Lehmann's bounds on two ¹Σ⁺ levels of BeLiHe⁷⁺ (line, R = 0.5 bohr)

Two electrons move in the continuum around fixed nuclei: Li, Be and He lie on a line in that order, with spacing R, where R = 0.5. In atomic units Ĥ = h₁ + h₂ + 1/r₁₂, with h = −∇²/2 − 3/r_Li − 4/r_Be − 2/r_He. Energies omit the nuclear repulsion, 8/0.5 + 12/0.5 + 6/1 = 46. The point group is C∞v, of whose rotations about the z axis only multiples of 45° are used to sort the states. In the sector ¹Σ⁺ (totally symmetric), the levels are E₀ ≤ E₁ ≤ …, with each multiplet counted once. Enclose the lowest few together.

Energy bounds are rounded outwards (lower ones and ρ down, upper ones up), and certified gaps are rounded up. The height above E₀ and its percentage come from the printed bounds.

The states of h below −1.99 are counted by the eigenvalues above 1 of its Birman–Schwinger kernel. Expanding that in 1950 Sturmians, with a bound on the rest, shows that eigenvalue number 31 is at most 0.941, so there are only 30: 10×σ + 6×π + 3×δ + φ. Gaussian orbitals |i⟩ approximate those, and 5×σ + 3×π + δ more allow for correlation. Bounds on their residuals prove h ≥ Σ eᵢ|i⟩⟨i| − 1.99(1 − P), where P projects on all 43. These are the main ones used below, with their radius about the centre of charge, their mean inverse distance from each kind of centre (which shows where they sit) and their e:

orbital | √⟨r²⟩ | ⟨1/r_Li⟩ | ⟨1/r_Be⟩ | ⟨1/r_He⟩ | e
1σ | 0.392 | 2.35 | 4.12 | 1.86 | −18.017
2σ | 0.643 | 2.75 | 2.01 | 1.97 | −11.153
3σ | 0.955 | 1.30 | 1.91 | 1.67 | −7.313
4σ | 1.1 | 1.30 | 1.11 | 1.26 | −5.270
5σ | 1.5 | 1.01 | 0.90 | 0.86 | −4.516
6σ | 2.0 | 0.65 | 0.85 | 0.75 | −3.560

Without repulsion a configuration has its bare energy, the sum of its e. A state with an electron outside P is only known to lie above −18.017 − 1.99 = −20.007, a ceiling on every bound from these orbitals. Bazley's projection restores part of the repulsion: by Cauchy–Schwarz, 1/r₁₂ is at least the operator that is (Q r₁₂ Q)⁻¹ on a set Q of configurations and 0 elsewhere, so that replacement lowers every level.

Alone in Q, a configuration is lifted by 1/⟨r₁₂⟩, which is less than its true ⟨1/r₁₂⟩, while the others stay at their bare energies. The lowest few are:

sector | configuration | bare | ⟨r₁₂⟩ | bare + 1/⟨r₁₂⟩ | ⟨1/r₁₂⟩
¹Σ⁺ | (1σ)² | −18.017 − 18.017 = −36.034 | 0.5011 | −34.04 | 2.66
¹Σ⁺ | 1σ 2σ | −18.017 − 11.153 = −29.170 | 0.5936 | −27.49 | 2.23
¹Σ⁺ | 1σ 3σ | −18.017 − 7.313 = −25.330 | 0.9297 | −24.25 | 1.65
¹Σ⁺ | 1σ 4σ | −18.017 − 5.270 = −23.287 | 1.108 | −22.38 | 1.15
¹Σ⁺ | 1σ 5σ | −18.017 − 4.516 = −22.533 | 1.462 | −21.85 | 0.914
¹Σ⁺ | (2σ)² | −11.153 − 11.153 = −22.306 | 0.8052 | −21.06 | 1.78
¹Σ⁺ | 1σ 6σ | −18.017 − 3.560 = −21.577 | 1.882 | −21.05 | 0.763

That projection supplies a ρ ≤ Eₙ. Take the lowest n Ritz functions ψ of K correlated Gaussians, with upper bounds λ and residuals r = (Ĥ − λ)ψ. If their matrix of (Ĥ − x)(Ĥ − ρ) has k negative eigenvalues, then at least k levels lie between x and ρ, so Eₙ₋ₖ > x. That is Lehmann's bound. Even with half its kinetic energy, h is certified to stay above −27. So with T the electrons' kinetic energy and any s > 0, Ĥ + c ≥ (T + s)/2 for c = 54 + s/2. Dividing the product by Ĥ + c gives a weighted bound, in which (ρ + c)μ takes the place of ‖r‖² when x is near λ, for a certified μ ≥ 2⟨r|(T + s)⁻¹|r⟩. For comparison, "one by one" estimates the gap from applying that to single functions from the top down, each taking as its ρ the better of the result for the level above and Bazley's bound on it.

¹Σ⁺ has 15·16/2 (σ⊗σ) + 9·10/2 (π⊗π) + 4·5/2 (δ⊗δ) + 1·2/2 (φ⊗φ) = 176 configurations. With Q made from the lowest orbitals:

orbitals | size of Q | E₀ ≥ | E₁ ≥ | E₂ ≥
1 | 1 | −34.039 | −29.170 | −25.330
2 | 3 | −33.994 | −27.481 | −25.330
4 | 4 | −33.977 | −27.481 | −25.330
5 | 7 | −33.890 | −27.475 | −24.149
8 | 13 | −33.888 | −27.443 | −24.143
13 | 22 | −33.874 | −27.396 | −24.139
18 | 47 | −33.855 | −27.388 | −24.086
30 | 83 | −33.842 | −27.371 | −24.068
37 | 113 | −33.813 | −27.316 | −24.051
43 | 176 | −33.646 | −27.172 | −23.888

Take n = 2, ρ = −23.888, s = 10 and c = 59. In brackets is each Ritz value's gap to its weighted lower bound, with both rounded outwards:

K | λ₀ | λ₁ | seconds
8 | −33.277 (1.831) | −26.655 (7.187) | 0.5
16 | −33.421 (0.535) | −26.949 (2.278) | 1.0
32 | −33.472 (0.129) | −27.026 (0.575) | 2.0
64 | −33.483 (0.019) | −27.046 (0.099) | 4.7
128 | −33.4855 (0.0020) | −27.049 (0.011) | 14
256 | −33.48571 (0.00021) | −27.04954 (0.00092) | 52

At K = 256, the certified gaps compare with the estimates from the matrix's diagonal alone:

level | ‖r‖²/(ρ − λ) | unweighted gap | μ(ρ + c)/(ρ − λ) | weighted gap | one by one
E₀ | 3.01/9.59771 ≈ 0.31 | 0.32 | 5.21×10⁻⁵·35.112/9.59771 ≈ 0.00019 | 0.00021 | 0.00026
E₁ | 2.47/3.16154 ≈ 0.78 | 0.79 | 8.22×10⁻⁵·35.112/3.16154 ≈ 0.00091 | 0.00092 | 0.00091

level | leading configurations (uncertified) | best enclosure | height above E₀
E₀ | (1σ)² 99% | [−33.48592, −33.48571] | —
E₁ | 1σ 2σ 98% | [−27.05046, −27.04954] | [6.43525, 6.43638] (±0.0088%)